The ground-state spin of Cr₉Ni₇ as a 16-site fragment of the simple cubic lattice

Sites 1…7, 15, 16 are Cr³⁺ (s = 3/2); sites 8…14 are Ni²⁺ (s = 1). H = Σ J Sᵢ·Sⱼ over 25 bonds (model values, cm⁻¹):
J = 20 on 1–8, 2–9, 3–10, 4–11, 5–12, 6–13, 7–14, 8–15, 14–16
J = 8 on 1–2, 1–3, 2–4, 3–4, 4–5, 4–6, 5–7, 6–7
J = −8 on 8–9, 8–10, 9–11, 10–11, 11–12, 11–13, 12–14, 13–14
Without diagonalizing, which total spin from 1/2 to 41/2 has the least energy E(S)? M is the total Sᶻ.

Bounds are rounded outwards (lower ones down, upper ones up). Differences and the percentage come from the printed bounds.

Lieb–Mattis fails on the loop 1–2–9–8–1, with its 3 antiferromagnetic bonds. A best collinear state turns 2, 3, 5, 6, 8, 14 down and frustrates 4–11, 8–9, 8–10, 12–14, 13–14, for an energy −478 + 2×62 = −354 and |M| = 9/2. A matrix-product state certifies E(5/2) ≤ −493.68. Any sector with a lower bound above that is out.

Split H − 38M into solvable pieces, whose minima add up to a lower bound. S(A) sums the spins on the sites A, and a ⊗ b → c gives the sizes of two spins and of their sum. M′ is a piece's own M:
  20 S₁·S₈ − 6M′ is least at 3/2 ⊗ 1 → 1/2: 20×(−5/2) − 6×(1/2) = −53; likewise S₇·S₁₄
  (28/3) S₂·S₉ − 14M′ is least at 3/2 ⊗ 1 → 1/2: (28/3)×(−5/2) − 14×(1/2) = −91/3; likewise S₃·S₁₀, S₅·S₁₂ and S₆·S₁₃
  4 S₄·S₁₁ − 6M′ is least at 3/2 ⊗ 1 → 1/2: 4×(−5/2) − 6×(1/2) = −13
  −8 S₈·S₉ is least at 1 ⊗ 1 → 2: 8×(−1) = −8; likewise S₈·S₁₀, S₁₂·S₁₄ and S₁₃·S₁₄
  20 S₈·S₁₅ − 32M′ is least at 1 ⊗ 3/2 → 3/2: 20×(−1) − 32×(3/2) = −68; likewise S₁₄·S₁₆
  −(32/3) S₉·S₁₁ is least at 1 ⊗ 1 → 2: (32/3)×(−1) = −32/3; likewise S₁₀·S₁₁, S₁₁·S₁₂ and S₁₁·S₁₃
  8 S₂·S(1,9) − 16M′ is least at 3/2 ⊗ 5/2 → 1: 8×(−21/4) − 16×1 = −58; likewise S₃·S(1,10), S₅·S(7,12) and S₆·S(7,13)
  (16/3) S₄·S(2,3,5,6,11) is least at 3/2 ⊗ 7 → 11/2: (16/3)×(−12) = −64
  (8/3) S(2,11)·S(4,9) − 8M′ is least at 5/2 ⊗ 5/2 → 2: (8/3)×(−23/4) − 8×2 = −94/3; likewise S(3,11)·S(4,10), S(4,12)·S(5,11) and S(4,13)·S(6,11)
Bonds in several pieces get their full J: 16/3 + 8/3 = 8 on 2–4; 28/3 + 8 + 8/3 = 20 on 2–9; 16/3 + 4 + 4×8/3 = 20 on 4–11; 8/3 − 32/3 = −8 on 9–11 (and bonds equivalent by symmetry). The pieces' fields total 2×16 + 6 = 38 on 1, 7; 16 + 14 + 8 = 38 on 2, 3, 5, 6, 9, 10, 12, 13; 4×8 + 6 = 38 on 4, 11; 32 + 6 = 38 on 8, 14; 32 on 15, 16. The field missing on single spins costs at most 2×6×(3/2) = 18. The sum is −2×53 − 4×91/3 − 13 − 4×8 − 2×68 − 4×32/3 − 4×58 − 64 − 4×94/3 − 18 = −2671/3, so at M = S, E(S) ≥ −2671/3 + 38S. That reaches −493.68 at S ≈ 10.44, and excludes S ≥ 21/2.

A moment bound minimizes ⟨H⟩ requiring only ⟨O†O⟩ ≥ 0 for spin polynomials O of a given degree, and that S² acts as S(S+1) in the moments used. Optimality adds two facts about a sector's lowest state: ⟨[H, Sᵢ·Sⱼ×Sₖ]⟩ = 0, and ⟨[O, [H, O]]⟩ ≥ 0 for O = Σ c Sᵢ·Sⱼ. Certified bounds on E(S) (costs are for S = 5/2), with a dash where one wasn't run:
S | multiplets | degree 1 (39 moments, <0.1 s) ≥ | degree 2 (1640, 3 s) ≥ | + optimality (1640, 5 s) ≥ | trial ≤
1/2 | 3,274,191 | −657.88 | −497.86 | −496.02 | −487.49
3/2 | 6,003,225 | −661.99 | −500.18 | −498.51 | −490.72
5/2 | 7,786,419 | −662.77 | −501.18 | −499.63 | −493.68
7/2 | 8,460,756 | −660.25 | −497.75 | −496.27 | −490.01
9/2 | 8,113,941 | −653.99 | −488.65 | – | –
11/2 | 7,021,815 | −643.58 | −473.49 | – | –
13/2 | 5,542,587 | −629.04 | −453.13 | – | –
15/2 | 4,010,886 | −610.65 | −427.74 | – | –
17/2 | 2,665,815 | −588.57 | −397.46 | – | –
19/2 | 1,626,651 | −562.82 | −362.37 | – | –
The spins not listed are already excluded.

Degree 1 removes none; degree 2 removes S = 9/2 to 19/2; optimality removes none. E(5/2) is enclosed to 5.95 cm⁻¹ (1.2% of 493.68). The bounds don't decide among S = 1/2 to 7/2. The trial energy for S = 3/2 is 2.96 cm⁻¹ above that for 5/2, and E(3/2) is enclosed to 7.79. The collinear 9/2 is ruled out.

Uncertified mean ⟨Sᶻᵢ⟩ at M = S = 5/2 in the last relaxation (trial state in brackets): 0.99 (1.05) on {1,7}, −0.76 (−0.78) on {2,3,5,6}, 0.75 (0.87) on {4}, −0.47 (−0.52) on {8,14}, 0.47 (0.48) on {9,10,12,13}, −0.18 (−0.48) on {11}, 1.01 (1.11) on {15,16}. Over all sites they add up to M, apart from rounding.